Two equal rooms joined by one door

The hard box 0 < x < 8, 0 < y < 5 has a thin hard wall at x = 4, open for 0 < y < 4. Bound the lowest levels of the continuum −∇².

Bounds, including those on the lowest level's shift, are rounded outwards (lower ones down, upper ones up). Gaps and the shift come from the printed numbers.

Without the wall, the first levels are 89π²/1600 = 0.5490 and 41π²/400 = 1.0116. With the door shut, the first is 41π²/400 = 1.0116. At energy E, the mode sin qy with q = mπ/5 has κ = √(q² − E), and with unit value at the wall and zero at both ends, its slope drops there by D = 2κ coth 4κ.

Weinstein's method lowers the levels by relaxing ψ = 0 on the wall to the single condition ∫gψ dy = 0. Take g = 6 on (4, 4.25) and 1 on (4.25, 5), so that G = ∫g sin qy dy = [6 cos(4q) − 5 cos(17q/4) − cos(5q)]/q. At E = 0.601:

m | κ | D | G | G²/D ≤
1 | 0.4541i | −0.2277 | 0.9564 | −4.017
2 | 0.9890 | 1.979 | −1.659 | 1.391
3 | 1.718 | 3.436 | 1.929 | 1.083
4 | 2.3907 | 4.781 | −1.7145 | 0.615
5 | 3.0444 | 6.089 | 1.103 | 0.200
6 | 3.6893 | 7.379 | −0.291 | 0.012
7 | 4.3294 | 8.659 | −0.474 | 0.026
8 | 4.9664 | 9.933 | 0.975 | 0.096
9 | 5.601 | 11.20 | −1.083 | 0.105
10 | 6.235 | 12.47 | 0.796 | 0.051

The later terms add at most 0.388, for a total of at most −0.05. A negative total means that the constraint removes the one level below E, so λ₁ ≥ 0.601. From above, let ψ solve −∇²ψ = Eψ in each room. Across the door it is piecewise linear, with 0 at the ends and 3 at 2 and 2 at 3.5. Its transform is F = [13/6 sin(2q) + 10/3 sin(7q/2) − 4 sin(4q)]/q². At E = 0.618:

m | κ | D | F | F²D ≤
1 | 0.47246i | −0.3121 | 6.095 | −11.59
2 | 0.9804 | 1.962 | 1.208 | 2.87
3 | 1.713 | 3.426 | −1.139 | 4.45
4 | 2.387 | 4.774 | 0.356 | 0.61
5 | 3.0416 | 6.083 | −0.338 | 0.70
6 | 3.687 | 7.374 | 0.117 | 0.11
7 | 4.3274 | 8.655 | 0.316 | 0.87
8 | 4.9647 | 9.929 | −0.326 | 1.06
9 | 5.600 | 11.20 | 0.093 | 0.10
11 | 6.867 | 13.73 | −0.063 | 0.06

The modes that the table skips have F = 0. The later terms add at most 0.69, for a total of at most −0.07. This has the sign of ∫|∇ψ|² − Eψ², so λ₁ ≤ 0.618. With several functions of each kind the sums become matrices, whose negative eigenvalues count the levels. The first row below starts afresh, with a constant g on each piece of wall and a single hat function in each door, and later rows subdivide these, most finely near the wall's tips. Levels that the first row already fixes to within 0.05% are left out.

functions g, ψ | λ₁ | λ₃ | λ₄ | λ₅ | λ₁'s gap/shift | time
1, 1 | 0.590 to 0.649 | 1.768 to 1.804 | 1.91 to 2.20 | 2.195 to 2.243 | 15% | 0.1 s
3, 3 | 0.601 to 0.615 | 1.768 to 1.803 | 1.957 to 2.055 | 2.195 to 2.196 | 3.4% | 0.1 s
6, 7 | 0.6043 to 0.6069 | 1.768 to 1.773 | 1.965 to 1.977 | 2.195 to 2.196 | 0.64% | 0.2 s
13, 14 | 0.60507 to 0.60536 | 1.768 to 1.769 | 1.967 to 1.970 | 2.195 to 2.196 | 0.071% | 0.2 s

The shift of λ₁ from the shut room is 0.4062 to 0.4066, and the table divides by the first. This shift is also the splitting from the lowest odd state, since that ignores the door.